Bounds from closed walks for the Hubbard model on the two-leg ladder at n = 1

Spin-½ electrons move on an infinite one-dimensional lattice with sites A and B in each cell. Each cell's bonds, with the far end's cell offset in brackets, are of two types:
  α (legs): A–A(1), B–B(1), with t = 1
  β (rungs): A–B, with t = 2
Each site has three bonds.

  H = −Σ_bonds t T_ij + Σ_sites U d_i,

with T_ij = Σ_σ (c†_iσ c_jσ + h.c.), n_i = n_i↑ + n_i↓ and d_i = n_i↑ n_i↓. Here U = 8. There is n = 1 electron per site, and e is the ground-state energy per site. What do closed walks prove about e and ⟨d⟩?

Bounds are rounded outwards (lower ones down, upper ones up). Gaps come from the printed bounds, as does the percentage after “at least”, which is rounded down.

The Langer–Mattis bound. The lattice is bipartite, so averaging over particle–hole conjugation makes every ⟨n_iσ⟩ = ½. Then b_iσ = (2n_i,−σ − 1)c_iσ has {b, b†} = 1 and ⟨{c, b†}⟩ = 0, so c and b obey Pauli's principle as two orbitals would. Since d = (c†b + b†c)/4 + n_σ/2, H is quadratic in them apart from U/4 per site, and a level ε of the hopping matrix gives the block [[ε, 1], [1, 0]] for each spin. Filling the negative levels gives
  e ≥ 2 − avg √(ε² + 4),
where avg is the mean over that matrix's spectrum. The Fermi sea in a staggered magnetic field ±Δ has ⟨d_i⟩ = ¼ − m_i², m_i being its staggered shift of ⟨n_i↑⟩. With |U|m² ≥ 2Δm − Δ²/|U|,
  e ≤ 2 + Δ²/8 − avg √(ε² + Δ²).

At wave number k the levels solve ε² + (4 cos k)ε − 2 + 2 cos 2k = 0. Let w count the walks of j steps to each site, weighted by the product of their t. Then Σw², averaged over the start, is M_2j = avg ε^2j.
  From A (and likewise B), by j:
    1: 2 on B; 1 on A(−1), A(1). Σw² = 6.
    2: 6 on A; 4 on B(−1), B(1); 1 on A(−2), A(2). Σw² = 70.
    3: 20 on B; 15 on A(−1), A(1); 6 on B(−2), B(2); 1 on A(−3), A(3). Σw² = 924.
    4: 70 on A; 56 on B(−1), B(1); 28 on A(−2), A(2); 8 on B(−3), B(3); 1 on A(−4), A(4). Σw² = 12870.
    5: 252 on B; 210 on A(−1), A(1); 120 on B(−2), B(2); 45 on A(−3), A(3); 10 on B(−4), B(4); 1 on A(−5), A(5). Σw² = 184756.
    6: 924 on A; 792 on B(−1), B(1); 495 on A(−2), A(2); 220 on B(−3), B(3); 66 on A(−4), A(4); 12 on B(−5), B(5); 1 on A(−6), A(6). Σw² = 2704156.
So M_2 = 6, M_4 = 70, M_6 = 924, M_8 = 12870, M_10 = 184756 and M_12 = 2704156.

In x = ε², the square root has negative even derivatives and positive odd ones. So Gauss's quadrature overestimates its mean, and Radau's, with an extra node at x = 0, underestimates it.
  One Gauss node, at M_2: e ≥ 2 − √(6 + 4) ≥ −1.1623.
  One Radau node, at M_4/M_2 = 35/3 with weight M_2²/M_4 = 18/35, and Δ = 3.4: 2 + 1.445 − (17/35) × 3.4 − (18/35)√(35/3 + 11.56) gives e ≤ −0.6849.
More nodes are zeros of the orthogonal polynomials P_(j+1) = εP_j − a_j P_(j−1), with a_j = 6, 17/3, 161/51, 12723/2737, ≈3.5343, ≈4.3985. Numbers marked ≈ are rounded from exact fractions, which the later steps use. An equation with ≈ has rounded coefficients, and the nodes solve the exact one. Each sum is of weight × square root, and its bound is certified from unrounded values.
  Gauss, to M_6: 17x² − 252x + 322 = 0 at 1.41234 and 13.41119; 0.61766 × 2.32644 + 0.38234 × 4.17267 ≈ 3.03233, so e ≥ −1.0324.
  Radau, to M_8, Δ = 3.4: 161x² − 3135x + 11781 = 0 at 5.08670 and 14.38535; 0.35999 × 3.40000 + 0.34487 × 4.08004 + 0.29514 × 5.09366 ≈ 4.13439, so e ≤ −0.6893.
  Gauss, to M_10: 4241x³ − 97570x² + 532521x − 283910 = 0 at 0.59668, 7.55039 and 14.85929; 0.48131 × 2.14399 + 0.27289 × 3.39859 + 0.24580 × 4.34273 ≈ 3.02681, so e ≥ −1.0269.
  Radau, to M_12, Δ = 3.4: x³ − 27.405x² + 211.21x − 388.8 ≈ 0 at 2.68390, 9.54676 and 15.17425; 0.29800 × 3.40000 + 0.27262 × 3.77411 + 0.22162 × 4.59421 + 0.20776 × 5.17052 ≈ 4.13449, so e ≤ −0.6894.
Walks of 16, 24 or 32 steps give −1.0264 ≤ e ≤ −0.6894, in <0.1 s. By Radau's rule the lower formula is at most −1.0263.

Anderson's bound instead spreads one cell of H − μN over equivalent terms of an operator h on the sites A0 B0 A1 B1 A2 B2, numbered from 1, and takes its lowest level over all particle numbers. Sites are named by position, so B1 is site B of cell 1. The best weights, at μ = 4.93, round to
  h = −2(T_13 + T_24 + T_35 + T_46)/4 − 0.51(T_12 + T_56)/2 − 1.49 T_34 + 3.24(d_1 + d_2 + d_5 + d_6)/4 + 12.76(d_3 + d_4)/2 − 2.86(n_1 + n_2 + n_5 + n_6)/4 − 7(n_3 + n_4)/2.
With 0, 1, 2, … electrons the lowest levels are about 0.00, −5.11, −8.55, −9.51, −10.38, −11.04, −11.694, −11.662, −11.62, −11.37, −11.03, −8.21, −3.72. The proved minimum gives e ≥ [−11.6939 + 4.93 × 2]/2 ≥ −0.9170.
Below, U varies, and the best bounds' gap is relative to |upper bound|.
U | Langer–Mattis | cluster | upper bound | gap
2 | −1.6371 | −1.6092 | −1.5183 | 6.0%
4 | −1.3789 | −1.3119 | −1.1339 | 16%
8 | −1.0264 | −0.9170 | −0.6894 | 33%
16 | −0.6506 | −0.5396 | −0.3667 | 47%
32 | −0.3595 | −0.2848 | −0.1864 | 53%
The cluster is better in every row. At large U the two formulas tend to −12/|U| and −6/|U|.

At U = 8, a matrix-product state of bond dimension 100 improves the upper bound to −0.8885, so at least 59% of the gap between the two 32-step bounds lies on the upper side. Thus −0.9170 ≤ e ≤ −0.8885. The lower bound comes from the cluster, as worked above. Since e is concave in U with slope ⟨d⟩, the chord to U = 16 gives ⟨d⟩ ≥ (−0.5396 + 0.8885)/8 ≥ 0.043, and that to U = 4 gives ⟨d⟩ ≤ (−0.8885 + 1.3119)/4 ≤ 0.106. Uncertified, the lower formula's slope is 0.069, and the best trial state has 0.071.